11 + 10 unequal charges on the sphere S² with the Riesz repulsion 1/r²

21 classical particles lie on the unit sphere in ℝ³: 11 of kind A with charge q = 1 and 10 of kind B with charge q = 3. A pair at chord distance r has the energy qq′ times 1/r². Enclose the lowest total energy E₀.

Bounds are rounded outwards (lower ones down, upper ones up). Unless stated otherwise, gaps come from the printed bounds.

With t = x·y = 1 − r²/2, two unit charges have f(t) = 1/(2 − 2t). The zonal polynomials of S² are P₁ = t, P₂ = (3t² − 1)/2, P₃ = (5t³ − 3t)/2, P₄ = (35t⁴ − 30t² + 3)/8, … By the addition theorem, Σ_ij z_i z_j P_k(t_ij) ≥ 0 for any weights z.

First take z = q. Then any h = Σ c_k P_k ≤ f with c₁, c₂, … ≥ 0 gives E₀ ≥ [1681c₀ − 101h(1)]/2, as Σq = 41 and Σq² = 101. That is the Delsarte–Yudin problem for M = 1681/101 ≈ 16.644 equal particles. If their low multipoles vanished, a particle's partners would have Σ t^j = M⟨t^j⟩ − 1, with the uniform average ⟨t^j⟩, that is −1, 4.5479, −1, 2.3287, −1, 1.3777, … The best h of degree m touches f at the nodes t of their Gauss or Radau rule, with weights w, and proves 50.5 Σ w f. The table uses the unrounded t and w.
m | t (w) | f(t) | lower bound
1 | −0.064 (15.64) | 0.4700 | 371
2 | −1 (3.86), 0.242 (11.79) | 0.2500, 0.6599 | 441.4
3 | −0.615 (7.6), 0.457 (8.04) | 0.3097, 0.9200 | 492.5
4 | −1 (1.64), −0.368 (7.65), 0.543 (6.36) | 0.2500, 0.3654, 1.094 | 513.0
5 | −0.817 (3.78), −0.163 (6.51), 0.588 (5.36) | 0.2752, 0.4298, 1.214 | 522.0
6 | −1 (0.41), −0.764 (3.73), −0.137 (6.24), 0.592 (5.26) | 0.2500, 0.2834, 0.4398, 1.224 | 522.6

A single h touches f at the same t for all pairs, whatever their charges. Instead give pairs of the kinds a and b their own h_ab = c_ab + Σ G_k[a, b] P_k ≤ f. If the matrices G_k are positive semidefinite, each multipole term T_k = ½ Σ_ij q_i q_j G_k[a_i, a_j] P_k(t_ij) is nonnegative, and E is a constant plus Σ_pairs qq′(f − h_ab) + Σ T_k. A certificate of degree 4, checked in interval arithmetic, is
h_AA = 0.83328 + 1.2489 P₁ + 1.0502 P₂ + 0.7402 P₃ + 0.3556 P₄
h_AB = 0.81484 + 1.0957 P₁ + 0.8379 P₂ + 0.4966 P₃ + 0.1895 P₄
h_BB = 0.77858 + 0.9613 P₁ + 0.6686 P₂ + 0.3369 P₃ + 0.101 P₄
The G_k pass an exact positivity test, with determinants 9.1×10⁻⁶, 8.7×10⁻⁵, 0.0028, 5.4×10⁻⁶. The constant is qq′c_ab for each pair, less ½q² Σ_k G_k[a, a] for each particle:
E₀ ≥ 55 × 0.83328 + 330 × 0.81484 + 405 × 0.77858 − 5.5 × 3.3949 − 45 × 2.0678 = 518.32955.

Semidefinite programs give the best certificates. The middle columns are the dual optimum's nearest shell with at least 0.05 partners, as t (partners), and are uncertified.
degree | A around A | A around B | B around B | lower bound | seconds
1 | 0.01 (10) | −0.04 (11) | −0.093 (9) | 371 | 0.05
2 | 0.344 (8.32) | 0.275 (7.93) | 0.199 (6.94) | 442.5 | 0.07
4 | 0.687 (4.78) | 0.59 (3.92) | 0.472 (4.08) | 518.35 | 0.1
6 | 0.793 (2.2) | 0.666 (3.46) | 0.496 (3.4) | 534.44 | 0.2
8 | 0.795 (1.13) | 0.677 (3.96) | 0.505 (2.74) | 535.84 | 0.2
13 | 0.788 (0.95) | 0.68 (4.03) | 0.528 (2.28) | 536.51 | 0.5
22 | 0.787 (0.96) | 0.68 (4.02) | 0.528 (2.29) | 536.52 | 0.9

The best of 800 numerical descents (point group C2) has its nearest pairs in these ranges (up to four in a row).
pairs | t (partners) | energy of all such pairs
A around A | 0.79 to 0.71 (1.64), 0.32 to 0.25 (1.45), 0.16 to 0.13 (1.09), 0.01 to −0.08 (1.82) | 39.29
A around B | 0.72 to 0.64 (3.6), 0.17 to −0.03 (2.4), −0.1 (0.2), −0.18 to −0.27 (1.2) | 261.52
B around B | 0.57 to 0.49 (2.4), 0.17 to 0.13 (0.8), 0.06 to −0.08 (2.2), −0.37 (0.4) | 236.72
So 536.52 ≤ E₀ ≤ 537.53. Relative to the upper bound, the gap is 2.8% with a single h of degree 6, and with matrices 31% at degree 1, 18% at 2, 3.6% at 4, 0.57% at 6, 0.31% at 8, 0.19% at 13 and 0.19% at 22.

From unrounded values, the last gap comes from f − h on AB pairs (17%), f − h on BB pairs (15%), f − h on AA pairs (10%), T₂ (8%) and other terms, each no larger (50% in all). In the degree-22 certificate, the top eigenvectors of G₁, G₂, …, times the charges, weight a B 2.44, 2.15, 1.81, 1.42, 0.98, 0.46, −0.16, −0.95 times as much as an A, against the charge ratio 3.